Is there a gap in a qubit chain with the move 100 ↔ 101?

Each site of an infinite chain has the states |0⟩, |1⟩, and H = Σhᵢ, where hᵢ acts on 3 consecutive sites as P₁ + P₂, with orthogonal projectors on
P₁: |100⟩ − 3|101⟩
P₂: the span of |001⟩, |010⟩, |111⟩
Bound Δ, the infimum of the positive spectrum over all finite defects and domain walls between zero-energy states.

All bounds are rounded outwards (lower ones down, upper ones up). The percentage width comes from the printed bounds, as does the percentage after “at least”, which is rounded down.

Up to period 3, the repeating pattern on which no term acts is 0.

Upper bounds. H maps a finite defect in such patterns only to other shapes and positions of it, and any positive level among these is at least Δ. A search of hundreds of defects for low levels gave this example:
- …000 11 000… reaches more than 1000 shapes. Keeping 3, 10, 40, 200, 1000 of them, always adding the narrowest neighbour (widths up to 6, 10, 14, 18, 22), and minimizing ⟨H²⟩/⟨H⟩, which ignores zero modes, gives Δ ≤ 1.05324, 1.05320, 1.05320, 1.05320, 1.05320.

On 4 sites, h₁+h₂ splits the strings on which it acts into connected classes:
0001 (and 3 more with this spectrum): 1
0010 (and 1 more with this spectrum): 2
0100 0101: [[11,−3], [−3,19]]/10, eigenvalues 1, 2
1000 1010: [[1,−3], [−3,19]]/10, characteristic polynomial 10x² − 20x + 1, eigenvalues (10 − 3√10)/10, (10 + 3√10)/10
1001 1011: [[11,−3], [−3,9]]/10, characteristic polynomial 10x² − 20x + 9, eigenvalues (10 − √10)/10, (10 + √10)/10
1100 1101: [[1,−3], [−3,9]]/10, eigenvalues 0, 1

On 5 sites, h₁+h₂+h₃ has these classes:
00001 (and 3 more with this spectrum): 1
00010 (and 3 more with this spectrum): 2
00100 00101: [[21,−3], [−3,29]]/10, eigenvalues 2, 3
01000 01010: [[11,−3], [−3,29]]/10, characteristic polynomial 10x² − 40x + 31, eigenvalues (20 − 3√10)/10, (20 + 3√10)/10
01001 01011: [[21,−3], [−3,19]]/10, characteristic polynomial 10x² − 40x + 39, eigenvalues (20 − √10)/10, (20 + √10)/10
01100 01101: [[1,−3], [−3,9]]/10, eigenvalues 0, 1
10000 10001 10100 10101: [[1,0,−3,0], [0,11,0,−3], [−3,0,20,−3], [0,−3,−3,28]]/10, characteristic polynomial 1000x⁴ − 6000x³ + 11200x² − 6600x + 319, eigenvalues 0.0530, 1.05, 1.95, 2.95
10010 10110: [[21,−3], [−3,9]]/10, characteristic polynomial 5x² − 15x + 9, eigenvalues (15 − 3√5)/10, (15 + 3√5)/10
10011 10111 (and 1 more with this spectrum): [[11,−3], [−3,19]]/10, eigenvalues 1, 2
11000 11010: [[1,−3], [−3,19]]/10, characteristic polynomial 10x² − 20x + 1, eigenvalues (10 − 3√10)/10, (10 + 3√10)/10
11001 11011: [[11,−3], [−3,9]]/10, characteristic polynomial 10x² − 20x + 9, eigenvalues (10 − √10)/10, (10 + √10)/10
11111: 3

A short certificate, checked exactly, is M = 0.21{h₁,h₂} − 0.03{h₂,h₃} + 0.82{h₃,h₄} + {h₂,h₄} + {h₁,h₄} + ΣᵢΣ_P aᵢ(P) Pᵢ ≥ 0, where h = ΣP:
projector | a₁, a₂, a₃, a₄ | 1 − Σa
P₁ | 0.4, 0.15, 1.74, −1.85 | 0.56
P₂ | 0.01, 0.01, 0.07, 0.35 | 0.56
The anticommutators have total weight 1 at each distance up to 3, as in H², and farther terms commute and have products ≥ 0. So the translates of M add up to at most H² − 0.56H, and Δ ≥ 0.56. On the tightest classes of connected states on which a term acts, M is
000011: 7/100
000100 000101: [[199,−537], [−537,1631]]/1000, eigenvalues 1/50, 181/100
000110: 1/100
001100 001101 (and 1 more with this spectrum): [[5,−9], [−9,29]]/200, eigenvalues 1/100, 4/25
001110: 2/25
010000 010001 010100 010101: [[67,0,−192,90], [0,2617,90,−732], [−192,90,898,−1077], [90,−732,−1077,3770]]/1000, eigenvalues 0.0165, 0.573, 2.34, 4.42
011000 011010: [[87,−384], [−384,1696]]/500, eigenvalues 0.000108, 3.57
011110: 1/50
100000 100010 101000 101010: [[40,0,−183,0], [0,2300,0,−783], [−183,0,916,−750], [0,−783,−750,7886]]/1000, eigenvalues 0.000224, 0.871, 2.20, 8.07
100100 100101 101100 101101: [[301,−597,−243,180], [−597,1893,180,−723], [−243,180,355,15], [180,−723,15,315]]/1000, eigenvalues 0.00710, 0.0148, 0.455, 2.39
100110 101110: [[92,−183], [−183,430]]/1000, eigenvalues 0.0119, 0.510
110000 110001 110100 110101: [[15,0,−66,90], [0,565,90,−606], [−66,90,310,−477], [90,−606,−477,1582]]/1000, eigenvalues 0.000200, 0.106, 0.365, 2.00
110011 110111: [[79,−336], [−336,2285]]/1000, eigenvalues 0.0290, 2.34
111000 111010: [[92,−384], [−384,2701]]/500, eigenvalues 0.0733, 5.51

Lower bounds. Let εₘ be the least nonzero level of m consecutive terms with open ends. Terms more than 2 apart commute, so their products are ≥ 0, and ‖h‖ ≤ 1. Squaring the block and adding its translates, as Knabe did, then gives Δ ≥ (mεₘ − 2²)/(m − 2), which no length below makes positive. More flexibly, a semidefinite program makes Σᵢⱼhᵢhⱼ/(m − |i − j|) − γΣhᵢ/m + Y⊗1 − 1⊗Y ≥ 0 on the block, where Y acts on the excited states of m − 1 terms, within each class of strings that they connect. Over all translates Y cancels and only distant products are missing, so H² ≥ γH and Δ ≥ γ.
m | largest matrix | εₘ ≥ | in the class of | unknowns in Y | γ | seconds
3 | 4 | 0.0513 | 11000 | 16 | 0.0366 | 0.08
4 | 4 | 0.0513 | 011000 | 44 | 0.709 | 0.2
5 | 8 | 0.0529 | 0110000 | 109 | 1.0500 | 0.3
6 | 8 | 0.0531 | 01100000 | 264 | 1.05283 | 0.6
7 | 16 | 0.0531 | 011000000 | 639 | 1.05317 | 1
8 | 16 | 0.0531 | 0110000000 | – | not run | 0.3
9 | 32 | 0.0531 | 01100000000 | – | not run | 0.5

What mattered at m = 7. Each version of that inequality is limited by a worst block state (uncertified), whose products at distance 0, 1, … add up to about the best γ, in units of its energy. With Y = 0 it has ≈0, ≈0, 52, 45, 3, <1, ≈0% of its energy on successive terms, whereas Y forces equal shares.
version | % of its energy in the leading parts of h | products by distance | γ
Y = 0 | P₁: 55, P₂: 45 | 1.000, −1.014, −0.114, 0.007, 0.001, ≈0, ≈0 | none
no products beyond distance 2 | P₂: 60, P₁: 40 | 1.000, −0.036, −0.062 | 0.901
full | P₂: 97, P₁: 3 | 1.000, −0.044, −0.004, 0.053, 0.045, 0.003, 0.0003 | 1.05317

So 1.05317 ≤ Δ ≤ 1.05320, a width of 0.0028% of the upper bound. The level ε₉ ≤ 0.0532, with ≈0, ≈0, 52, 45, 3, <1, ≈0, ≈0, ≈0% of its energy on successive terms, lies at least 94% below Δ: the ends put it inside the bulk gap.